Casimir inequalities for a spin-(½, 1, 1, ½, 1) Heisenberg strip with five sites, one square and two pentagons per cell

Each cell n ∈ ℤ has spins aₙ, bₙ, cₙ, dₙ and fₙ of lengths ½, 1, 1, ½ and 1 (ħ = 1), and

H = Σₙ [aₙ·bₙ + aₙ·cₙ + aₙ·dₙ + dₙ·aₙ₊₁ + bₙ·fₙ + cₙ·fₙ + fₙ·aₙ₊₁].

Bound the ground-state energy per cell, e, in exact rationals by adding angular momenta.

Bounds and percentage ranges are rounded outwards (lower ends down, upper ends up), but a fraction's decimal after ≈ is rounded to the nearest. The gap and percentages come from the printed bounds.

Averaged over n, let x = ⟨aₙ·bₙ + aₙ·cₙ⟩/2, y = ⟨aₙ·dₙ⟩, z = ⟨dₙ·aₙ₊₁⟩, u = ⟨bₙ·fₙ + cₙ·fₙ⟩/2 and v = ⟨fₙ·aₙ₊₁⟩, so that e = 2x + y + z + 2u + v. A block here is two groups of spins, with one coupling inside each and one between them. The pairs in a group of total length A add up to [A(A + 1) − Σs(s + 1)]/2, and groups of lengths A ≥ B have a scalar product in [−B(A + 1), AB]. A block's lowest level, averaged over its images under the lattice's symmetries, is a linear inequality on the means, and a linear program combines these.

Single bonds give x ≥ −1, y ≥ −3/4, z ≥ −3/4, u ≥ −2 and v ≥ −1, so e ≥ −2 − 3/4 − 3/4 − 4 − 1 = −17/2 = −8.5.

Blocks of three spins:
- a₁·(b₁ + d₁) ≥ −½×(3/2 + 1), so x + y ≥ −5/4 (the last optimum had −7/4).
- a₂·(d₁ + b₂) ≥ −½×(3/2 + 1), so x + z ≥ −5/4 (was −7/4).
- a₂·(f₁ + b₂) ≥ −½×(2 + 1), so x + v ≥ −3/2 (was −2).
- a₂·(d₁ + f₁) ≥ −½×(3/2 + 1), so z + v ≥ −5/4 (was −7/4).
- f₁·(b₁ + c₁) ≥ −1×(2 + 1), so u ≥ −3/2 (was −2).
Then e = (x + y) + (1/2)(x + z) + (1/2)(x + v) + (1/2)(z + v) + 2u ≥ −5/4 − 5/8 − 3/4 − 5/8 − 3 = −25/4 = −6.25. An optimal point is x = −3/4, y = −1/2, z = −1/2, u = −3/2, v = −3/4.

Blocks of four spins:
- a₁·(b₁ + c₁ + d₁) ≥ −½×(5/2 + 1), so 2x + y ≥ −7/4 (was −2).
- a₂·(d₁ + b₂ + d₂) ≥ −½×(2 + 1), so x + y + z ≥ −3/2 (was −7/4).
- a₂·(d₁ + b₂ + c₂) ≥ −½×(5/2 + 1), so 2x + z ≥ −7/4 (was −2).
- f₁·(b₁ + c₁ + a₂) ≥ −1×(5/2 + 1), so 2u + v ≥ −7/2 (was −15/4).
Then e = (1/3)(2x + y) + (2/3)(x + y + z) + (1/3)(2x + z) + (2u + v) ≥ −7/12 − 1 − 7/12 − 7/2 = −17/3 ≈ −5.6667. An optimal point is x = −2/3, y = −5/12, z = −5/12, u = −3/2, v = −1/2.

Blocks of five spins:
- a₂·(d₁ + b₂ + c₂ + d₂) ≥ −½×(3 + 1), so 2x + y + z ≥ −2 (was −13/6).
Then e = (2x + y + z) + (2u + v) ≥ −2 − 7/2 = −11/2 = −5.5. An optimal point is x = −1/2, y = −3/4, z = −1/4, u = −3/2, v = −1/2. Such blocks of six gain nothing in x, y, z, u and v alone.

Bring in the uncoupled p = ⟨bₙ·cₙ⟩, q = ⟨bₙ·dₙ + cₙ·dₙ⟩/2 and r = ⟨bₙ·aₙ₊₁ + cₙ·aₙ₊₁⟩/2, which must cancel in the end:
- With b₁ + c₁ + d₁ of length ½, 3/2 or 5/2, 5 a₁·(b₁ + c₁ + d₁) + b₁·c₁ + b₁·d₁ + c₁·d₁ is at least −15/4 − 2 = −23/4, −25/4 − 1/2 = −27/4 or −35/4 + 2 = −27/4, so 10x + 5y + p + 2q ≥ −27/4.
- With a₁ + d₁ of length 0 or 1, (a₁ + d₁)·(b₁ + c₁) + 3 a₁·d₁ is at least 0 − 9/4 = −9/4 or −3 + 3/4 = −9/4, so 2x + 3y + 2q ≥ −9/4.
- With d₁ + a₂ of length 0 or 1, −c₁·(d₁ + a₂) + d₁·a₂ is at least 0 − 3/4 = −3/4 or −1 + 1/4 = −3/4, so z − q − r ≥ −3/4.
- With b₁ + c₁ + a₂ of length ½, 3/2 or 5/2, 5 f₁·(b₁ + c₁ + a₂) + 2 (b₁·c₁ + b₁·a₂ + c₁·a₂) is at least −5 − 4 = −9, −25/2 − 1 = −27/2 or −35/2 + 4 = −27/2, so 10u + 5v + 2p + 4r ≥ −27/2.
- b₁·c₁ ≤ 1×1, so p ≤ 1.
Then e = (1/14)(10x + 5y + p + 2q) + (3/14)(2x + 3y + 2q) + (3/7)(2x + z) + (4/7)(z − q − r) + (2/7)(2u + v) + (1/7)(10u + 5v + 2p + 4r) − (5/14)p ≥ −27/56 − 27/56 − 3/4 − 3/7 − 1 − 27/14 − 5/14 = −38/7 ≈ −5.4286. An optimal point is x = −9/14, y = −5/28, z = −13/28, u = −3/2, v = −1/2, p = 1, q = −3/14, r = 1/2.

All two-group blocks of up to six among seven consecutive spins (ordered a₁, b₁, c₁, d₁, f₁, a₂, …), with 22 unknowns, give e ≥ −5.2453 from 19 inequalities, a separate certificate that is not printed. The uncoupled p, q and r were picked with hindsight, by trying subsets of the means in this program's certificate.

From above, take products of blocks in which two groups at full length are coupled to their least total spin. The projection theorem gives the moments, and a bond between blocks has their product. Periods of 1 and 2 cells were searched.
- Single spins, repeated every two cells: point a₁, f₁, b₂, c₂, d₂ up and b₁, c₁, d₁, a₂, f₂ down. Then x = −1/2, y = −1/4, z = 1/4, u = −1 and v = −1/2, so e ≤ −7/2 = −3.5.
- Pairs: nothing lower was found.
- Up to five spins, repeated every cell: couple b₁ + c₁ (spin 2) with a₁ + f₁ (spin 3/2) to total spin ½, pointing up, so that, for example, ⟨a₁·b₁⟩ = −3/4, ⟨b₁·f₁⟩ = −3/2, ⟨bᶻ₁⟩ = 1/2, ⟨aᶻ₁⟩ = −1/6 and ⟨fᶻ₁⟩ = −1/3; point d₁ up. Then x = −3/4, y = −1/12, z = −1/12, u = −3/2 and v = 1/18, so e ≤ −83/18 ≈ −4.6111.

Numerically, locally translation-invariant density matrices on 9 spins certify e ≥ −5.002 (2 s for the best cluster tried), and a matrix-product state of bond dimension 32 certifies e ≤ −4.947 (2 s). The gap between the rational bounds −5.2453 (from all two-group blocks) and −83/18 is 0.634, about 13% of |e| ≈ 4.947. By the numerical bounds, the rational lower bound's own error is 38 to 48% of that gap.

The matrix-product state has x = −0.6589, y = −0.1842, z = −0.1782, u = −1.4673, v = −0.3322, p = 1.0000, q = 0.1508 and r = 0.2550 (uncertified). Its excess over −38/7 is the sum of each inequality's slack times its multiplier:

inequality | slack | multiplier | product
10x + 5y + p + 2q ≥ −27/4 | 0.5416 | 1/14 | 0.0387
2x + 3y + 2q ≥ −9/4 | 0.6812 | 3/14 | 0.1460
2x + z ≥ −7/4 | 0.2540 | 3/7 | 0.1089
z − q − r ≥ −3/4 | 0.1660 | 4/7 | 0.0949
2u + v ≥ −7/2 | 0.2332 | 2/7 | 0.0666
10u + 5v + 2p + 4r ≥ −27/2 | 0.1860 | 1/7 | 0.0266
p ≤ 1 | 0.0000 | 5/14 | 0.0000

These products, from the rounded means, add up to 0.4817.

With coupling J on the v bonds, e = 2x + y + z + 2u + Jv. Keep to coupled pairs. Other blocks then matter too:
- a₂·(d₁ + f₁ + b₂ + c₂ + d₂) ≥ −½×(4 + 1), so 2x + y + z + v ≥ −5/2.
- a₂·(f₁ + d₂) ≥ −½×(3/2 + 1), so y + v ≥ −5/4.

J | optimal x, y, z, u, v | e ≥
0 to 2 | −1/2, −1/4, −3/4, −3/2, −1/2 | −5 − (1/2)J
2 to 4 | −1/2, −1/4, −1/4, −5/4, −1 | −4 − J